Bounds from closed walks for the Hubbard model on the square lattice with flux π at n = 1

Spin-½ electrons move on an infinite two-dimensional lattice with sites A and B in each cell. Each cell's bonds, with the far end's cell offset in brackets, are of two types:
  α: A–B, B–A(1,0), with t = 1
  β: A–A(0,1), with t = 1; B–B(0,1), with t = −1
Each site has four bonds.

  H = −Σ_bonds t T_ij + Σ_sites U d_i,

with T_ij = Σ_σ (c†_iσ c_jσ + h.c.), n_i = n_i↑ + n_i↓ and d_i = n_i↑ n_i↓. Here U = 3. There is n = 1 electron per site, and e is the ground-state energy per site. What do closed walks prove about e and ⟨d⟩?

Bounds are rounded outwards (lower ones down, upper ones up). Gaps come from the printed bounds.

The Langer–Mattis bound. The lattice is bipartite, so averaging over particle–hole conjugation makes every ⟨n_iσ⟩ = ½. Then b_iσ = (2n_i,−σ − 1)c_iσ has {b, b†} = 1 and ⟨{c, b†}⟩ = 0, so c and b obey Pauli's principle as two orbitals would. Since d = (c†b + b†c)/4 + n_σ/2, H is quadratic in them apart from U/4 per site, and a level ε of the hopping matrix gives the block [[ε, 0.375], [0.375, 0]] for each spin. Filling the negative levels gives
  e ≥ 0.75 − avg √(ε² + 0.5625),
where avg is the mean over that matrix's spectrum. The Fermi sea in a staggered magnetic field ±Δ has ⟨d_i⟩ = ¼ − m_i², m_i being its staggered shift of ⟨n_i↑⟩. With |U|m² ≥ 2Δm − Δ²/|U|,
  e ≤ 0.75 + Δ²/3 − avg √(ε² + Δ²).

At wave vector k the levels solve ε² − 4 − 2 cos k₁ − 2 cos 2k₂ = 0. Let w count the walks of j steps to each site, weighted by the product of their t. Then Σw², averaged over the start, is M_2j = avg ε^2j.
  From A (and likewise B), by j:
    1: 1 on B(−1,0), A(0,−1), B, A(0,1). Σw² = 4.
    2: 4 on A; 1 on A(−1,0), A(0,−2), A(0,2), A(1,0). Σw² = 20.
    3: 5 on B(−1,0), A(0,−1), B, A(0,1); 1 on B(−2,0), B(−1,−2), A(−1,−1), A(−1,1), B(−1,2), A(0,−3), B(0,−2), B(0,2), A(0,3), A(1,−1), B(1,0), A(1,1). Σw² = 112.
    4: 20 on A; 8 on A(−1,0), A(0,−2), A(0,2), A(1,0); 2 on A(−1,−2), A(−1,2), A(1,−2), A(1,2); 1 on A(−2,0), A(0,−4), A(0,4), A(2,0). Σw² = 676.
    5: 28 on 4 sites; 10 on 8 sites; 9 on 4 sites; 2 on 8 sites; 1 on 12 sites. Σw² = 4304.
    6: 112 on A; 57 on 4 sites; 24 on 4 sites; 12 on 4 sites; 3 on 8 sites; 1 on 4 sites. Σw² = 28496.
So M_2 = 4, M_4 = 20, M_6 = 112, M_8 = 676, M_10 = 4304 and M_12 = 28496.

In x = ε², the square root has negative even derivatives and positive odd ones. So Gauss's quadrature overestimates its mean, and Radau's, with an extra node at x = 0, underestimates it.
  One Gauss node, at M_2: e ≥ 0.75 − √(4 + 0.5625) ≥ −1.3861.
  One Radau node, at M_4/M_2 = 5 with weight M_2²/M_4 = 0.8, and Δ = 0.6: 0.75 + 0.12 − (0.2) × 0.6 − (0.8)√(5 + 0.36) gives e ≤ −1.1021.
More nodes are zeros of the orthogonal polynomials P_(j+1) = εP_j − a_j P_(j−1), with a_j = 4, 1, 3, 5/3, 7/3, 57/35. Each sum is of weight × square root, and its bound is certified from unrounded values.
  Gauss, to M_6: x² − 8x + 12 = 0 at 2.00000 and 6.00000; 0.50000 × 1.60078 + 0.50000 × 2.56174 ≈ 2.08126, so e ≥ −1.3313.
  Radau, to M_8, Δ = 0.38: 3x² − 29x + 61 = 0 at 3.09328 and 6.57338; 0.08197 × 0.38000 + 0.58463 × 1.79936 + 0.33340 × 2.59187 ≈ 1.94724, so e ≤ −1.1491.
  Gauss, to M_10: x³ − 12x² + 39x − 28 = 0 at 1.00000, 4.00000 and 7.00000; 0.22222 × 1.25000 + 0.55556 × 2.13600 + 0.22222 × 2.75000 ≈ 2.07556, so e ≥ −1.3256.
  Radau, to M_12, Δ = 0.27: 35x³ − 477x² + 1916x − 2139 = 0 at 1.86049, 4.55231 and 7.21576; 0.04441 × 0.27000 + 0.29949 × 1.39046 + 0.48488 × 2.15063 + 0.17122 × 2.69975 ≈ 1.93347, so e ≤ −1.1591.
Walks of 16 steps give −1.3247 ≤ e ≤ −1.1626, and of 24 steps give −1.3245 ≤ e ≤ −1.1648, and of 32 steps give −1.3245 ≤ e ≤ −1.1655, in <0.1 s. By Radau's rule the lower formula is at most −1.3244.

Anderson's bound instead spreads one cell of H − μN over equivalent terms of an operator h on the sites A00 B00 A01 B01 B02 A11, numbered from 1, and takes its lowest level over all particle numbers. Symmetries may change signs of c, so within a type a hopping on a bond of opposite t counts with a minus sign. Sites are named by position, so B10 is site B of cell (1,0). The best weights, at μ = 1.5, round to
  h = −T_34 − T_46 + T_24 + T_45 + 6 d_4 − 3 n_4.
With 0, 1, 2, … electrons the lowest levels are about 0.00, −4.00, −5.772, −5.772, −5.772, −5.772, −5.772, −5.772, −5.772, −5.772, −5.772, −4.00, 0.00. The proved minimum gives e ≥ [−5.7721 + 1.5 × 2]/2 ≥ −1.3861.
Below, U varies, and the best bounds' gap is relative to |upper bound|.
U | Langer–Mattis | cluster | upper bound | gap
0.75 | −1.7398 | −1.8213 | −1.7276 | 0.71%
1.5 | −1.5836 | −1.6599 | −1.5401 | 2.8%
3 | −1.3245 | −1.3861 | −1.1655 | 14%
6 | −0.9653 | −0.9925 | −0.6480 | 49%
12 | −0.5948 | −0.5488 | −0.3309 | 66%
The cluster is better at U = 12. At large U the two formulas tend to −8/|U| and −4/|U|.

Thus, at U = 3, −1.3245 ≤ e ≤ −1.1655. The lower bound comes from walks of 32 steps, by a separate certificate that is not shown. Since e is concave in U with slope ⟨d⟩, the chord to U = 12 gives ⟨d⟩ ≥ (−0.5488 + 1.1655)/9 ≥ 0.068, and that to U = 0 gives ⟨d⟩ ≤ (−1.1655 + 1.9166)/3 ≤ 0.251, no better than the obvious ¼. The bound −1.9166 at U = 0 is from the same Gauss rule. Uncertified, the lower formula's slope is 0.152, and a mean-field state with about the energy of the upper bound has 0.250.